Confining the equilibrium size of ¹Ag in two electrons on charges 1/2, 1, 1/2, 1 and 1/2 (centred square)

Two electrons move in the continuum around fixed point charges: X(2), X(3), X(4) and X(5) go round a square, at a distance R from X(1) at its centre. In atomic units Ĥ = h₁ + h₂ + 1/r₁₂ + C/R, with h = −∇²/2 − (1/2)/r_X(1) − 1/r_X(2) − (1/2)/r_X(3) − 1/r_X(4) − (1/2)/r_X(5). Here C/R is the centres' exact repulsion, so C is 2·(1/4)/1 + 2·(1/2)/1 + 4·(1/2)/1.414 + (1/4)/2 + 1/2 ≈ 3.539. The point group is D2h, with X(1) at (0, 0, 0)R, X(2) at (1.00, 0, 0)R and X(3) at (0, 1.00, 0)R and the others placed by symmetry. E(R) is the lowest level in ¹Ag (totally symmetric). Where is its minimum, with the shape held fixed?

Bounds are rounded outwards (lower ones down, upper ones up), C is rounded down in the bound for small R, and each chord's constant term comes from its rounded slope. Gaps and the percentage come from the printed numbers, and the gaps are rounded up.

At each size, h is replaced by certified lower bounds on its levels, and 1/r₁₂ by the smaller (Q r₁₂ Q)⁻¹ on a set Q of orbital pairs. That is Bazley's lower bound on E, and it also gives a ρ below the next level. A normalized ψ of K correlated Gaussians gives the upper bound λ, with residual r = (Ĥ − λ)ψ. For a shift c that makes Ĥ + c positive, (Ĥ − E)(Ĥ − ρ)/(Ĥ + c) ≥ 0. This weighted form of Temple's inequality puts E within the gap μ(ρ + c)/(ρ − λ) of λ, for a certified μ ≥ ⟨r|(Ĥ + c)⁻¹|r⟩, rounded up far enough to cover the rounding of λ. An uncertified scan with a small basis locates the well and guides the choice of sizes. At R = 2.15, where ρ = −0.472 and c = 3.054:

K | λ | weighted gap
8 | −0.8451 | 0.0143·2.582/0.3731 ≤ 0.0990
16 | −0.8503 | 0.00351·2.582/0.3783 ≤ 0.0240
32 | −0.85157 | 0.000682·2.582/0.37957 ≤ 0.00464
64 | −0.851827 | 8.52×10⁻⁵·2.582/0.379827 ≤ 0.000580
128 | −0.8518580 | 9.26×10⁻⁶·2.582/0.3798580 ≤ 0.0000630
256 | −0.85186096 | 1.06×10⁻⁶·2.582/0.37986096 ≤ 0.00000721

The well's lowest upper bound is U = −0.85186096, at R = 2.15. Other sizes, each with its own c, can do with fewer Gaussians where they lie well above that:

R | Bazley | ρ | K | λ | weighted gap | best lower bound L | seconds
1 | −0.5974 | 0.553 | 8 | −0.5633 | 0.0137·3.914/1.1163 ≤ 0.0481 | −0.5974 | 6.3
1.68 | −0.8513 | −0.234 | 64 | −0.836869 | 7.40×10⁻⁵·2.76/0.602869 ≤ 0.000339 | −0.837208 | 15
1.95 | −0.8587 | −0.393 | 128 | −0.8501474 | 9.51×10⁻⁶·2.493/0.4571474 ≤ 0.0000519 | −0.8501993 | 32
2.06 | −0.8591 | −0.439 | 256 | −0.85159649 | 1.13×10⁻⁶·2.543/0.41259649 ≤ 0.00000697 | −0.85160346 | 130
2.105 | −0.8588 | −0.457 | 256 | −0.85181065 | 1.11×10⁻⁶·2.562/0.39481065 ≤ 0.00000721 | −0.85181786 | 130
2.123 | −0.8589 | −0.463 | 256 | −0.85184855 | 1.17×10⁻⁶·2.57/0.38884855 ≤ 0.00000774 | −0.85185629 | 130
2.15 | −0.8586 | −0.472 | 256 | −0.85186096 | 1.06×10⁻⁶·2.582/0.37986096 ≤ 0.00000721 | −0.85186817 | 130
2.165 | −0.8585 | −0.478 | 256 | −0.85184690 | 1.06×10⁻⁶·2.588/0.37384690 ≤ 0.00000734 | −0.85185424 | 130
2.185 | −0.8582 | −0.484 | 256 | −0.85180724 | 1.05×10⁻⁶·2.597/0.36780724 ≤ 0.00000742 | −0.85181466 | 120
2.23 | −0.8588 | −0.498 | 256 | −0.85164224 | 1.12×10⁻⁶·2.415/0.35364224 ≤ 0.00000765 | −0.85164989 | 130
2.32 | −0.8577 | −0.523 | 128 | −0.8510793 | 9.08×10⁻⁶·2.412/0.3280793 ≤ 0.0000668 | −0.8511461 | 49
2.5 | −0.8544 | −0.562 | 128 | −0.8495869 | 8.85×10⁻⁶·2.423/0.2875869 ≤ 0.0000746 | −0.8496615 | 36
2.65 | −0.8526 | −0.587 | 128 | −0.8484965 | 7.34×10⁻⁶·2.438/0.2614965 ≤ 0.0000685 | −0.8485650 | 35
2.77 | −0.8512 | −0.603 | 128 | −0.8479589 | 6.83×10⁻⁶·2.46/0.2449589 ≤ 0.0000686 | −0.8480275 | 34
2.85 | −0.8515 | −0.612 | 256 | −0.84781634 | 8.43×10⁻⁷·2.467/0.23581634 ≤ 0.00000882 | −0.84782516 | 120
3.1 | −0.8514 | −0.632 | 128 | −0.8485590 | 5.32×10⁻⁶·2.507/0.2165590 ≤ 0.0000616 | −0.8486206 | 37
3.35 | −0.8527 | −0.643 | 128 | −0.8509762 | 4.30×10⁻⁶·2.561/0.2079762 ≤ 0.0000530 | −0.8510292 | 34
3.45 | −0.8537 | −0.647 | 256 | −0.85232224 | 4.54×10⁻⁷·2.588/0.20532224 ≤ 0.00000573 | −0.85232797 | 120
4.3 | −0.8689 | −0.657 | 8 | −0.8663 | 0.00303·2.74/0.2093 ≤ 0.0397 | −0.8689 | 5.6

Scaling lengths by R turns R²Ĥ into a kinetic energy plus R times a fixed potential, so R²E is concave and lies above its chords. Between sizes a and b, R²(E − U) is therefore at least its own chord less |U|(R − a)(b − R). Give each size with L > U the reach w = R√((L − U)/|U|), rounded down. By Cauchy–Schwarz, E stays above U between two sizes whose reaches add up to more than the step between them:

R | L − U | w | w + next w, against the step
1 | 0.25446096 | 0.546 | 0.766 > 0.68
1.68 | 0.01465296 | 0.22 | 0.3061 > 0.27
1.95 | 0.00166166 | 0.0861 | 0.1219 > 0.11
2.06 | 0.00025750 | 0.0358 | 0.0507 > 0.045
2.105 | 0.00004310 | 0.0149 | 0.01987 > 0.018
2.123 | 0.00000467 | 0.00497 | —
2.15 | −0.00000721 | no reach | —
2.165 | 0.00000672 | 0.00608 | 0.02218 > 0.02
2.185 | 0.00004630 | 0.0161 | 0.0512 > 0.045
2.23 | 0.00021107 | 0.0351 | 0.1023 > 0.09
2.32 | 0.00071486 | 0.0672 | 0.1942 > 0.18
2.5 | 0.00219946 | 0.127 | 0.291 > 0.15
2.65 | 0.00329596 | 0.164 | 0.349 > 0.12
2.77 | 0.00383346 | 0.185 | 0.381 > 0.08
2.85 | 0.00403580 | 0.196 | 0.387 > 0.25
3.1 | 0.00324036 | 0.191 | 0.295 > 0.25
3.35 | 0.00083176 | 0.104 | —
3.45 | −0.00046701 | no reach | —
4.3 | −0.01703904 | no reach | —

For small R, uniting the centres and dropping the electrons' repulsion (1s², charge 7/2) gives E ≥ −12.25 + 3.5392/R, which is at least −0.46 up to R = 0.3. Its reach there is 0.203, and 0.749 > 0.7 joins it to R = 1. Over R ≤ 3.35, then, E is lowest between R = 2.123 and 2.165 (±0.98%), which proves a local minimum. The chords there, rounded down to R²E ≥ 3.89257341 − 3.64201583R and 3.95587470 − 3.67145829R, keep E above −0.8518966 and −0.8518727, so that minimum is in [−0.8518966, −0.85186096]. E is at least −0.84782516 at R = 2.85 and down to −0.8663 or less at 4.3, so a barrier separates the well from the latter size. Scaling a trial function of kinetic energy T from its own size a gives E(R) ≤ T(a/R)² + (λ − T)(a/R). That is weakest between R = 2.85 and 3.1, where T = 0.8459 and 0.8688, and keeps E below −0.846 all the way. So the barrier is between 0.00403580 and 0.0058966 high. The minimum is at least 0.1481034 above separated centres with one 1s electron on a charge 1 and one 1s electron on another charge 1 (−1/2 − 1/2 = −1). Bazley's bounds alone first exceed U at R = 1.68 and 2.77, going outwards.